Lehmann's bounds on four ¹A₁ levels of He₃H⁵⁺ (75° rhombus, R = 1.25 bohr)

Two electrons move in the continuum around fixed nuclei: He(1), He(2), He(3) and H go round a rhombus of side R, whose angle at He(1) is 75°, where R = 1.25. In atomic units Ĥ = h₁ + h₂ + 1/r₁₂, with h = −∇²/2 − 2/r_He(1) − 2/r_He(2) − 2/r_He(3) − 1/r_H. Energies omit the nuclear repulsion, 2·2/1.25 + 2·4/1.25 + 2/1.522 + 4/1.983 ≈ 12.931. The point group is C2v, with He(1) at (0, 0.99, −0.11), He(2) at (0, 0, 0.65), He(3) at (0, −0.99, −0.11) and H at (0, 0, −0.87). In the sector ¹A₁ (totally symmetric), the levels are E₀ ≤ E₁ ≤ …, with each multiplet counted once. Enclose the lowest few together.

Energy bounds are rounded outwards (lower ones and ρ down, upper ones up), and certified gaps are rounded up. Heights above E₀ and their percentages come from the printed bounds.

The states of h below −1.24 are counted by the eigenvalues above 1 of its Birman–Schwinger kernel. Expanding that in 2024 Sturmians, with a bound on the rest, shows that eigenvalue number 29 is at most 0.961, so there are only 28: 12×a₁ + 7×b₂ + 6×b₁ + 3×a₂. Gaussian orbitals |i⟩ approximate those, and 3×b₂ + 4×a₁ + a₂ + b₁ more allow for correlation. Bounds on their residuals prove h ≥ Σ eᵢ|i⟩⟨i| − 1.24(1 − P), where P projects on all 37. These are the main ones used below, with their radius about the centre of charge, their mean inverse distance from each kind of centre (which shows where they sit) and their e:

orbital | √⟨r²⟩ | ⟨1/r_He(1)⟩ | ⟨1/r_He(2)⟩ | ⟨1/r_H⟩ | e
1a₁ | 0.913 | 1.07 | 1.58 | 0.89 | −6.328
1b₂ | 1.18 | 1.41 | 0.83 | 0.79 | −5.136
2a₁ | 1.15 | 0.94 | 1.54 | 0.98 | −4.600
3a₁ | 1.38 | 1.02 | 0.74 | 1.18 | −3.515
4a₁ | 1.9 | 0.60 | 0.70 | 0.64 | −2.802
5a₁ | 1.9 | 0.57 | 0.69 | 0.62 | −2.343

Without repulsion a configuration has its bare energy, the sum of its e. A state with an electron outside P is only known to lie above −6.328 − 1.24 = −7.568, a ceiling on every bound from these orbitals. Bazley's projection restores part of the repulsion: by Cauchy–Schwarz, 1/r₁₂ is at least the operator that is (Q r₁₂ Q)⁻¹ on a set Q of configurations and 0 elsewhere, so that replacement lowers every level.

Alone in Q, a configuration is lifted by 1/⟨r₁₂⟩, which is less than its true ⟨1/r₁₂⟩, while the others stay at their bare energies. The lowest few are:

sector | configuration | bare | ⟨r₁₂⟩ | bare + 1/⟨r₁₂⟩ | ⟨1/r₁₂⟩
¹A₁ | (1a₁)² | −6.328 − 6.328 = −12.656 | 1.157 | −11.79 | 1.13
¹A₁ | 1a₁ 2a₁ | −6.328 − 4.600 = −10.928 | 1.148 | −10.06 | 1.22
¹A₁ | (1b₂)² | −5.136 − 5.136 = −10.272 | 1.481 | −9.60 | 1.01
¹A₁ | 1a₁ 3a₁ | −6.328 − 3.515 = −9.843 | 1.524 | −9.19 | 0.896
¹A₁ | (2a₁)² | −4.600 − 4.600 = −9.200 | 1.473 | −8.52 | 0.944
¹A₁ | 1a₁ 4a₁ | −6.328 − 2.802 = −9.130 | 1.941 | −8.61 | 0.703
¹A₁ | 1a₁ 5a₁ | −6.328 − 2.343 = −8.671 | 1.979 | −8.17 | 0.639

That projection supplies a ρ ≤ Eₙ. Take the lowest n Ritz functions ψ of K correlated Gaussians, with upper bounds λ and residuals r = (Ĥ − λ)ψ. If their matrix of (Ĥ − x)(Ĥ − ρ) has k negative eigenvalues, then at least k levels lie between x and ρ, so Eₙ₋ₖ > x. That is Lehmann's bound. Even with half its kinetic energy, h is certified to stay above −8.5. So with T the electrons' kinetic energy and any s > 0, Ĥ + c ≥ (T + s)/2 for c = 17 + s/2. Dividing the product by Ĥ + c gives a weighted bound, in which (ρ + c)μ takes the place of ‖r‖² when x is near λ, for a certified μ ≥ 2⟨r|(T + s)⁻¹|r⟩. For comparison, "one by one" estimates the gap from applying that to single functions from the top down, each taking as its ρ the better of the result for the level above and Bazley's bound on it.

¹A₁ has 16·17/2 (a₁⊗a₁) + 10·11/2 (b₂⊗b₂) + 7·8/2 (b₁⊗b₁) + 4·5/2 (a₂⊗a₂) = 229 configurations. With Q made from the lowest orbitals:

orbitals | size of Q | E₀ ≥ | E₁ ≥ | E₂ ≥ | E₃ ≥ | E₄ ≥
1 | 1 | −11.792 | −10.928 | −10.272 | −9.843 | −9.200
2 | 2 | −11.767 | −10.928 | −9.843 | −9.556 | −9.200
3 | 4 | −11.741 | −10.033 | −9.843 | −9.498 | −9.130
4 | 7 | −11.735 | −10.021 | −9.507 | −9.130 | −9.064
6 | 12 | −11.712 | −10.020 | −9.505 | −9.061 | −8.671
9 | 20 | −11.710 | −10.004 | −9.498 | −9.057 | −8.601
13 | 34 | −11.703 | −9.984 | −9.484 | −9.054 | −8.584
28 | 133 | −11.695 | −9.971 | −9.473 | −9.024 | −8.563
32 | 177 | −11.678 | −9.959 | −9.465 | −9.004 | −8.538
37 | 229 | −11.666 | −9.922 | −9.445 | −8.989 | −8.525

Take n = 4, ρ = −8.525, s = 5 and c = 19.5. In brackets is each Ritz value's gap to its weighted lower bound, with both rounded outwards:

K | λ₀ | λ₁ | λ₂ | λ₃ | seconds
8 | −11.443 (5.752) | −9.663 (2.640) | −9.227 (3.040) | −8.611 (2.943) | 0.6
16 | −11.568 (1.217) | −9.799 (2.119) | −9.335 (1.439) | −8.792 (1.662) | 1.2
32 | −11.606 (0.101) | −9.839 (0.558) | −9.377 (0.766) | −8.857 (0.943) | 2.5
64 | −11.617 (0.025) | −9.857 (0.073) | −9.394 (0.133) | −8.883 (0.407) | 8.0
128 | −11.6199 (0.0046) | −9.860 (0.016) | −9.398 (0.024) | −8.890 (0.073) | 25
256 | −11.62043 (0.00067) | −9.8616 (0.0024) | −9.3993 (0.0036) | −8.891 (0.011) | 92

At K = 256, the certified gaps compare with the estimates from the matrix's diagonal alone:

level | ‖r‖²/(ρ − λ) | unweighted gap | μ(ρ + c)/(ρ − λ) | weighted gap | one by one
E₀ | 0.583/3.09543 ≈ 0.19 | 0.20 | 0.000187·10.975/3.09543 ≈ 0.00066 | 0.00067 | 0.0010
E₁ | 0.616/1.3366 ≈ 0.46 | 0.64 | 0.000280·10.975/1.3366 ≈ 0.0023 | 0.0024 | 0.0062
E₂ | 0.630/0.8743 ≈ 0.72 | 0.97 | 0.000273·10.975/0.8743 ≈ 0.0034 | 0.0036 | 0.0058
E₃ | 0.580/0.366 ≈ 1.6 | 1.2 | 0.000344·10.975/0.366 ≈ 0.010 | 0.011 | 0.010

level | leading configurations (uncertified) | best enclosure | height above E₀
E₀ | (1a₁)² 96% | [−11.62110, −11.62043] | —
E₁ | 1a₁ 2a₁ 85%, (1b₂)² 10% | [−9.8640, −9.8616] | [1.75643, 1.75950] (±0.087%)
E₂ | (1b₂)² 62%, 1a₁ 3a₁ 25% | [−9.4029, −9.3993] | [2.21753, 2.22180] (±0.096%)
E₃ | 1a₁ 3a₁ 69%, (1b₂)² 22% | [−8.902, −8.891] | [2.71843, 2.73010] (±0.21%)